Bosons with frustrated hopping on the hexagonal close-packed lattice at fixed chemical potential: moment bootstrap

Each site of the infinite hexagonal close-packed lattice holds any number of bosons, n = b†b. A site has 6 in-plane bonds and 6 interlayer bonds.
H = Σ_in-plane (b_i†b_j + h.c.) + 3 Σ_interlayer (b_i†b_j + h.c.) + 50 Σ n_i(n_i − 1) − 4 Σ n_i.
Bound e, the lowest energy per site over all particle numbers.

Bounds and proved ranges are rounded outwards (lower ends down, upper ends up). Gaps come from the rounded bounds.

For a first lower bound, dropping (b_i + b_j)†(b_i + b_j) ≥ 0 from every bond leaves 50n(n − 1) − 28n on each site. For n = 0, 1, 2, … this convex function starts 0, −28, 44, 216, so e ≥ −28.

Trial states give the upper bounds −5.83 from a mean-field product with ⟨n⟩ = 0.68 and |⟨b⟩| = 0.56; −5.99 from a product of clusters of 4 sites.

The bootstrap works with the moments of a large periodic lattice's ground state, which stays a ground state when averaged over the space group, complex conjugation and the global phase. Let 1 be a neighbour of site 0 across an in-plane bond and 2 be a neighbour across an interlayer bond, and average over the choices. Then
e = −4⟨n⟩ + 50⟨b†²b²⟩ + 6⟨b₀†b₁⟩ + 18⟨b₀†b₂⟩.
Minimizing this under constraints that the ground state obeys gives a lower bound. For any operators O, the matrix ⟨O†O′⟩ is positive (positivity), and ⟨[H, O]⟩ = 0 (stationarity). As no O can lower the energy, the matrix G(O, O′) = ½⟨O†[H, O′] + O′†[H, O]⟩ is positive too (stability). For example,
G(b, b) = 4⟨n⟩ − 100⟨b†²b²⟩ − 6⟨b₀†b₁⟩ − 18⟨b₀†b₂⟩
G(b†, b†) = −4 + 196⟨n⟩ + 100⟨b†²b²⟩ + 6⟨b₀†b₁⟩ + 18⟨b₀†b₂⟩
G(n, n) = −6⟨b₀†b₁⟩ − 18⟨b₀†b₂⟩
G(b², b²) = −92⟨b†²b²⟩ − 200⟨b†³b³⟩ − 12⟨b₀†²b₀b₁⟩ − 36⟨b₀†²b₀b₂⟩
G(b†b², b†b²) = −96⟨b†²b²⟩ − 296⟨b†³b³⟩ − 100⟨b†⁴b⁴⟩ − 12⟨b₀†²b₀b₁⟩ − 36⟨b₀†²b₀b₂⟩ − 6⟨b₀†³b₀²b₁⟩ − 18⟨b₀†³b₀²b₂⟩
G(b†², b†²) = 184 + 1568⟨n⟩ + 1292⟨b†²b²⟩ + 200⟨b†³b³⟩ + 24⟨b₀†b₁⟩ + 72⟨b₀†b₂⟩ + 12⟨b₀†²b₀b₁⟩ + 36⟨b₀†²b₀b₂⟩
G(b, b†b²) = −96⟨b†²b²⟩ − 100⟨b†³b³⟩ − 6⟨b₀†²b₀b₁⟩ − 18⟨b₀†²b₀b₂⟩

The first rung is positivity for the operators 1, b₀², b₀³, and b, b† and n on site 0 and its 12 neighbours. Later rungs add stationarity and stability, which grow with the moments in use, and these groups of operators with their adjoints (not counting any that the first rung has):
hops (24 operators): b_i†b_j, n_j on bonds at site 0
cubics (122 operators): b_i, n_i b_i, n_i b_j, b_i†b_j² on the hops' bonds
pairs (49 operators): b_i², b_i b_j there
quartics (73 operators): b_i†²b_i², b_i†²b_i b_j, n_i n_j there
integers: ⟨O†(n₀ − m)(n₀ − m − 1)O′⟩ is positive, for m = 0…3 and O of degree 2 or less
Each dual certificate is checked in interval arithmetic. Its residual is controlled by a priori bounds ⟨b†ᵏbᵏ⟩ ≤ 1.3, 0.36, 0.19, 0.098, … for k = 1, 2, …, which follow from G(bᵏ, bᵏ) ≥ 0.

Each row keeps the earlier constraints. Where there was a choice, the first column shows the gap that each candidate would leave, and the best was taken. Gaps to −5.99 are relative to the size of the best trial state's hopping energy, which is 3.87.
gap if added | added | moments | largest matrix | e ≥ | gap | seconds (other candidates excluded)
– | first rung | 19 | 14 | −16.01 | 259% | 0.04
– | stationarity and stability | 38 | 14 | −16.01 | 259% | 0.05
hops 116%, cubics 30%, pairs 259%, quartics 259%, integers 257%* | cubics | 226 | 74 | −7.14 | 30% | 0.3
hops 29%, pairs 29%, quartics 29%, integers 27% | integers | 445 | 74 | −7.03 | 27% | 0.9
hops 27%*, pairs 27%*, quartics 26% | quartics | 582 | 87 | −7.00 | 26% | 1
hops 22%, pairs 26% | hops | 3135 | 111 | −6.85 | 22% | 86
– | pairs | 3135 | 111 | −6.84 | 22% | 96
The last rung has 138 stationarity equations. Its gap is 80% without stability, 30% without cubics, 27%* without quartics, 26% without hops, 24% without integers and still 22% without stationarity or without pairs. An asterisk means that the solver stalled short of the optimum, and the entry is the best that was certified with those constraints or some of them.

Some optimal moments of the first and last rungs follow. They are uncertified, and quantities at an optimum use their unrounded values. Extremizing a moment on the last rung, with the energy held below the best trial state's, proves a range for it. A dash marks a first-rung moment that isn't in e, or a range that wasn't calculated.
moment | first rung | last rung | proved range
⟨n⟩ | 1.00 | 0.70 | 0.51 to 0.92
⟨b†²b²⟩ | 0.000 | 0.015 | 0.004 to 0.025
⟨b₀†b₁⟩ | 1.00 | 0.13 | −0.14 to 0.36
⟨b₀†b₂⟩ | −1.000 | −0.310 | –
⟨n₀n₁⟩ | – | 0.490 | –
⟨b†³b³⟩ | – | 0.0002 | –
At the last optimum, G(b, b†b²)² ≤ G(b, b) G(b†b², b†b²) reads 0.601² ≤ 6.10 × 0.216. The density is strictly between 0 and 1, which excludes a Mott insulator of integer filling. Maximizing e under the same constraints, with no trial state, gives e ≤ −4.33. In all, −6.84 ≤ e ≤ −5.99. Fitted to the last rung's moments, the operator A ≈ b₀ + 4.97n₀b₀ + 0.12 Σ_in-plane b_j + 0.6 Σ_interlayer b_j − 0.062n₀ Σ_in-plane b_j − 0.26n₀ Σ_interlayer b_j + 0.15 Σ_in-plane n_j b_j − 0.49 Σ_interlayer n_j b_j has ⟨A†A⟩ = 0.00098 before rounding, against 0.70 for its first term alone, so its square is a nearly tight constraint.

With stationarity, stability, cubics, integers and quartics added, at other chemical potentials:
coefficient of Σ n | e ≥ | trial state's e | ⟨n⟩
−29 | −30.43 | −29.35 | 0.934 to 1.009
−54 | −55.44 | −54.35 | 0.973 to 1.024